A ferromagnet with one antiferromagnetic bond on two tetrahedra that share an edge

For spins ½, Dᵢⱼ = 1/4 − Sᵢ·Sⱼ projects a pair on its singlet. Up to which K is the polarized state, of energy 0, a ground state?
  (a) H = 3D₁₂ + D₁₃ + D₁₄ + D₂₃ + D₂₄ + D₃₅ + D₃₆ + D₄₅ + D₄₆ + 3D₅₆ − K·D₃₄
  (b) H = D₁₂ + 2D₁₃ + 2D₂₃ + 2D₂₄ + D₃₄ + 2D₃₅ + 2D₃₆ + 2D₄₅ + 2D₄₆ + D₅₆ − K·D₁₄
  (c) H = D₁₂ + D₁₃ + D₁₄ + 4D₂₃ + D₂₄ + D₃₄ + D₃₅ + D₃₆ + D₄₅ + 4D₄₆ − K·D₅₆
  (d) H = D₁₂ + 2D₁₃ + D₁₄ + D₂₄ + D₃₄ + 2D₃₅ + 2D₃₆ + D₄₅ + D₄₆ + D₅₆ − K·D₂₃

Bounds are rounded outwards (lower ones down, upper ones up).

(a) By the octopus inequality of Caputo, Liggett and Richthammer, a star of positive couplings obeys Σᵢ JᵢDₖᵢ ≥ Σ JᵢJⱼDᵢⱼ/ΣJ, summed over the pairs of its ends, just as a star of conductances equals a mesh. Remove sites 1, 2, 5 and 6 in turn:
  3D₁₂ + D₁₃ + D₁₄ ≥ (3/5)D₂₃ + (3/5)D₂₄ + (1/5)D₃₄, making (8/5)D₂₃ and (8/5)D₂₄
  (8/5)D₂₃ + (8/5)D₂₄ ≥ (4/5)D₃₄, making D₃₄
  D₃₅ + D₄₅ + 3D₅₆ ≥ (1/5)D₃₄ + (3/5)D₃₆ + (3/5)D₄₆, making (6/5)D₃₄, (8/5)D₃₆ and (8/5)D₄₆
  (8/5)D₃₆ + (8/5)D₄₆ ≥ (4/5)D₃₄, making 2D₃₄
So H ≥ (2 − K)D₃₄, whatever the number of flipped spins.

One flipped spin with amplitudes cᵢ has 2⟨ψ|Dᵢⱼ|ψ⟩ = (cᵢ − cⱼ)². Take the network's voltages, in reverse order: c₃ = 2, c₄ = 0,
  c₆ = (c₃ + c₄)/2 = 1
  c₅ = (c₃ + c₄ + 3c₆)/5 = 1
  c₂ = (c₃ + c₄)/2 = 1
  c₁ = (3c₂ + c₃ + c₄)/5 = 1
Then 2⟨ψ|H|ψ⟩ = 1² + 1² + 1² + 1² + 1² + 1² + 1² + 1² − 2²K = 8 − 4K. The threshold is exactly K = 2.

Subtracting the mean of c leaves this unchanged, and makes the squared norm 8 − 6²/6 = 2. At K = 3, then, the ground-state energy is at least 2 − 3 = −1 and at most (8 − 12)/(2·2) = −1. Numerically (uncertified) it is −1.000.

(b) Remove sites 2, 5, 6 and 3 in turn:
  D₁₂ + 2D₂₃ + 2D₂₄ ≥ (2/5)D₁₃ + (2/5)D₁₄ + (4/5)D₃₄, making (12/5)D₁₃ and (9/5)D₃₄
  2D₃₅ + 2D₄₅ + D₅₆ ≥ (4/5)D₃₄ + (2/5)D₃₆ + (2/5)D₄₆, making (13/5)D₃₄, (12/5)D₃₆ and (12/5)D₄₆
  (12/5)D₃₆ + (12/5)D₄₆ ≥ (6/5)D₃₄, making (19/5)D₃₄
  (12/5)D₁₃ + (19/5)D₃₄ ≥ (228/155)D₁₄, making (58/31)D₁₄
So H ≥ (58/31 − K)D₁₄.

The voltages are c₁ = 31, c₄ = 0,
  c₃ = (12c₁ + 19c₄)/31 = 12
  c₆ = (c₃ + c₄)/2 = 6
  c₅ = (2c₃ + 2c₄ + c₆)/5 = 6
  c₂ = (c₁ + 2c₃ + 2c₄)/5 = 11
Then 2⟨ψ|H|ψ⟩ = 20² + 2·19² + 2·1² + 2·11² + 12² + 2·6² + 2·6² + 2·6² + 2·6² − 31²K = 1798 − 961K. The threshold is exactly K = 58/31 ≈ 1.8710.

The squared norm becomes 1298 − 66²/6 = 572. At K = 2, then, the ground-state energy is at least 58/31 − 2 = −4/31 ≥ −0.1291 and at most (1798 − 1922)/(2·572) = −31/286 ≤ −0.1083. Numerically it is −0.109.

(c) Remove sites 1, 2, 3 and 4 in turn:
  D₁₂ + D₁₃ + D₁₄ ≥ (1/3)D₂₃ + (1/3)D₂₄ + (1/3)D₃₄, making (13/3)D₂₃, (4/3)D₂₄ and (4/3)D₃₄
  (13/3)D₂₃ + (4/3)D₂₄ ≥ (52/51)D₃₄, making (40/17)D₃₄
  (40/17)D₃₄ + D₃₅ + D₃₆ ≥ (20/37)D₄₅ + (20/37)D₄₆ + (17/74)D₅₆, making (57/37)D₄₅ and (168/37)D₄₆
  (57/37)D₄₅ + (168/37)D₄₆ ≥ (1064/925)D₅₆, making (69/50)D₅₆
So H ≥ (69/50 − K)D₅₆.

The voltages are c₅ = 150, c₆ = 0,
  c₄ = (19c₅ + 56c₆)/75 = 38
  c₃ = (40c₄ + 17c₅ + 17c₆)/74 = 55
  c₂ = (13c₃ + 4c₄)/17 = 51
  c₁ = (c₂ + c₃ + c₄)/3 = 48
Then 2⟨ψ|H|ψ⟩ = 3² + 7² + 10² + 4·4² + 13² + 17² + 95² + 55² + 112² + 4·38² − 150²K = 31050 − 22500K. The threshold is exactly K = 69/50 = 1.38.

The squared norm becomes 31874 − 342²/6 = 12380. At K = 2, then, the ground-state energy is at least 69/50 − 2 = −0.62 and at most (31050 − 45000)/(2·12380) = −1395/2476 ≤ −0.5634. Numerically it is −0.573.

(d) Remove sites 1, 5, 6 and 4 in turn:
  D₁₂ + 2D₁₃ + D₁₄ ≥ (1/2)D₂₃ + (1/4)D₂₄ + (1/2)D₃₄, making (5/4)D₂₄ and (3/2)D₃₄
  2D₃₅ + D₄₅ + D₅₆ ≥ (1/2)D₃₄ + (1/2)D₃₆ + (1/4)D₄₆, making 2D₃₄, (5/2)D₃₆ and (5/4)D₄₆
  (5/2)D₃₆ + (5/4)D₄₆ ≥ (5/6)D₃₄, making (17/6)D₃₄
  (5/4)D₂₄ + (17/6)D₃₄ ≥ (85/98)D₂₃, making (67/49)D₂₃
So H ≥ (67/49 − K)D₂₃.

The voltages are c₂ = 49, c₃ = 0,
  c₄ = (15c₂ + 34c₃)/49 = 15
  c₆ = (2c₃ + c₄)/3 = 5
  c₅ = (2c₃ + c₄ + c₆)/4 = 5
  c₁ = (c₂ + 2c₃ + c₄)/4 = 16
Then 2⟨ψ|H|ψ⟩ = 33² + 2·16² + 1² + 34² + 15² + 2·5² + 2·5² + 10² + 10² − 49²K = 3283 − 2401K. The threshold is exactly K = 67/49 ≈ 1.3673.

The squared norm becomes 2932 − 90²/6 = 1582. At K = 2, then, the ground-state energy is at least 67/49 − 2 = −31/49 ≥ −0.6327 and at most (3283 − 4802)/(2·1582) = −217/452 ≤ −0.4800. Numerically it is −0.500.